Casimir inequalities for the spin-(½, 1, ½) Heisenberg triangular tube

Each cell n ∈ ℤ has spins aₙ, bₙ and cₙ of lengths ½, 1 and ½ (ħ = 1), and

H = Σₙ [4 (aₙ·aₙ₊₁ + bₙ·bₙ₊₁ + cₙ·cₙ₊₁) + 3 (aₙ·bₙ + bₙ·cₙ + aₙ·cₙ)].

Bound the ground-state energy per cell, e, in exact rationals by adding angular momenta.

Bounds and percentage ranges are rounded outwards (lower ends down, upper ends up), but a fraction's decimal after ≈ is rounded to the nearest. The gap and percentages come from the printed bounds.

Averaged over n, let x = ⟨aₙ·aₙ₊₁ + cₙ·cₙ₊₁⟩/2, y = ⟨bₙ·bₙ₊₁⟩, z = ⟨aₙ·bₙ + bₙ·cₙ⟩/2 and u = ⟨aₙ·cₙ⟩, so that e = 8x + 4y + 6z + 3u. A block here is two groups of spins, with one coupling inside each and one between them. The pairs in a group of total length A add up to [A(A + 1) − Σs(s + 1)]/2, and groups of lengths A ≥ B have a scalar product in [−B(A + 1), AB]. A block's lowest level, averaged over its images under the lattice's symmetries, is a linear inequality on the means, and a linear program combines these.

Single bonds give x ≥ −3/4, y ≥ −2, z ≥ −1 and u ≥ −3/4, so e ≥ −6 − 8 − 6 − 9/4 = −89/4 = −22.25.

Blocks of three spins:
- a₂·(a₁ + a₃) ≥ −½×(1 + 1), so x ≥ −1/2 (the last optimum had −3/4).
- a₁·(b₁ + a₂) ≥ −½×(3/2 + 1), so x + z ≥ −5/4 (was −7/4).
- b₂·(b₁ + b₃) ≥ −1×(2 + 1), so y ≥ −3/2 (was −2).
- With a₁ + c₁ of length 0 or 1, b₁·(a₁ + c₁) + 2 a₁·c₁ is at least 0 − 3/2 = −3/2 or −2 + 1/2 = −3/2, so z + u ≥ −3/4 (was −7/4).
Then e = 5x + 3(x + z) + 4y + 3(z + u) ≥ −5/2 − 15/4 − 6 − 9/4 = −29/2 = −14.5. An optimal point is x = −1/2, y = −3/2, z = −3/4, u = 0.

Blocks of four spins:
- a₂·(a₁ + b₂ + a₃) ≥ −½×(2 + 1), so 2x + z ≥ −3/2 (was −7/4).
Then e = 2x + 3(2x + z) + 4y + 3(z + u) ≥ −1 − 9/2 − 6 − 9/4 = −55/4 = −13.75. An optimal point is x = −1/2, y = −3/2, z = −1/2, u = −1/4. Such blocks of five or six gain nothing in x, y, z and u alone.

Bring in the uncoupled p = ⟨aₙ·bₙ₊₁ + bₙ·aₙ₊₁ + bₙ·cₙ₊₁ + cₙ·bₙ₊₁⟩/4 and q = ⟨bₙ·bₙ₊₂⟩, which must cancel in the end:
- With b₁ + a₂ + c₂ + b₃ of length 0, 1, 2 or 3, 3 b₂·(b₁ + a₂ + c₂ + b₃) + b₁·a₂ + b₁·c₂ + b₁·b₃ + a₂·c₂ + a₂·b₃ + c₂·b₃ is at least 0 − 11/4 = −11/4, −6 − 7/4 = −31/4, −9 + 1/4 = −35/4 or −12 + 13/4 = −35/4, so 6y + 6z + u + 4p + q ≥ −35/4.
- With a₁ + c₁ of length 0 or 1, −b₂·(a₁ + c₁) + a₁·c₁ is at least 0 − 3/4 = −3/4 or −1 + 1/4 = −3/4, so u − 2p ≥ −3/4.
- b₁·b₃ ≤ 1×1, so q ≤ 1.
Then e = 6x + (2x + z) + (2/3)(6y + 6z + u + 4p + q) + (z + u) + (4/3)(u − 2p) − (2/3)q ≥ −3 − 3/2 − 35/6 − 3/4 − 1 − 2/3 = −51/4 = −12.75. An optimal point is x = −1/2, y = −5/4, z = −1/2, u = −1/4, p = 1/4, q = 1.

Bring in the uncoupled r = ⟨aₙ·aₙ₊₂ + cₙ·cₙ₊₂⟩/2, which must cancel in the end:
- With a₁ + b₂ + a₃ of length 0, 1 or 2, 4 a₂·(a₁ + b₂ + a₃) + a₁·b₂ + a₁·a₃ + b₂·a₃ is at least 0 − 7/4 = −7/4, −4 − 3/4 = −19/4 or −6 + 5/4 = −19/4, so 8x + 4z + 2p + r ≥ −19/4.
- a₂·(a₁ + c₂ + a₃) ≥ −½×(3/2 + 1), so 2x + u ≥ −5/4.
- a₁·a₃ ≤ ½×½, so r ≤ 1/4.
Then e = 3x + (1/2)(8x + 4z + 2p + r) + (1/2)(2x + u) + (2/3)(6y + 6z + u + 4p + q) + (11/6)(u − 2p) − (2/3)q − (1/2)r ≥ −3/2 − 19/8 − 5/8 − 35/6 − 11/8 − 2/3 − 1/8 = −25/2 = −12.5. An optimal point is x = −1/2, y = −11/8, z = −3/8, u = −1/4, p = 1/4, q = 1, r = 1/4.

All two-group blocks of up to six among seven consecutive spins (ordered a₁, b₁, c₁, a₂, …), with 10 unknowns, give e ≥ −371/30 ≈ −12.3667 from 9 inequalities, a separate certificate that is not printed. The uncoupled p, q and r were picked with hindsight, by trying subsets of the means in this program's certificate.

From above, take products of blocks in which two groups at full length are coupled to their least total spin. The projection theorem gives the moments, and a bond between blocks has their product. Periods of 1, 2 and 3 cells were searched.
- Single spins, repeated every two cells: point a₁, c₁, b₂ up and b₁, a₂, c₂ down. Then x = −1/4, y = −1, z = −1/2 and u = 1/4, so e ≤ −33/4 = −8.25.
- Pairs: nothing lower was found.
- Up to four spins: nothing lower was found.

Numerically, weighted clusters of 11 spins certify e ≥ −11.798 (0.7 s for the best cluster tried), and a matrix-product state of bond dimension 32 certifies e ≤ −11.111 (1 s). The gap between the rational bounds −371/30 (from all two-group blocks) and −33/4 is 4.12, about 37% of |e| ≈ 11.111. By the numerical bounds, the rational lower bound's own error is 13 to 31% of that gap.

The matrix-product state has x = −0.393, y = −1.259, z = −0.547, u = 0.117, p = 0.389, q = 0.773 and r = 0.179 (uncertified). Its excess over −25/2, which includes its own error, is the sum of each inequality's slack times its multiplier:

inequality | slack | multiplier | product
x ≥ −1/2 | 0.107 | 3 | 0.321
8x + 4z + 2p + r ≥ −19/4 | 0.375 | 1/2 | 0.188
2x + u ≥ −5/4 | 0.581 | 1/2 | 0.291
6y + 6z + u + 4p + q ≥ −35/4 | 0.360 | 2/3 | 0.240
u − 2p ≥ −3/4 | 0.089 | 11/6 | 0.163
q ≤ 1 | 0.227 | 2/3 | 0.151
r ≤ 1/4 | 0.071 | 1/2 | 0.036

These products, from the rounded means, add up to 1.390.

With coupling J on the z and u bonds, e = 8x + 4y + 2Jz + Ju. Keep to coupled pairs. Other blocks then matter too:
- b₂·(b₁ + a₂ + c₂ + b₃) ≥ −1×(3 + 1), so y + z ≥ −2.
- b₂·(b₁ + a₂ + b₃) ≥ −1×(5/2 + 1), so 2y + z ≥ −7/2.

J | optimal x, y, z, u | e ≥
0 to 8 | −1/2, −3/2, −1/2, −1/4 | −10 − (5/4)J
8 to 16 | −1/4, −1, −1, 1/4 | −6 − (7/4)J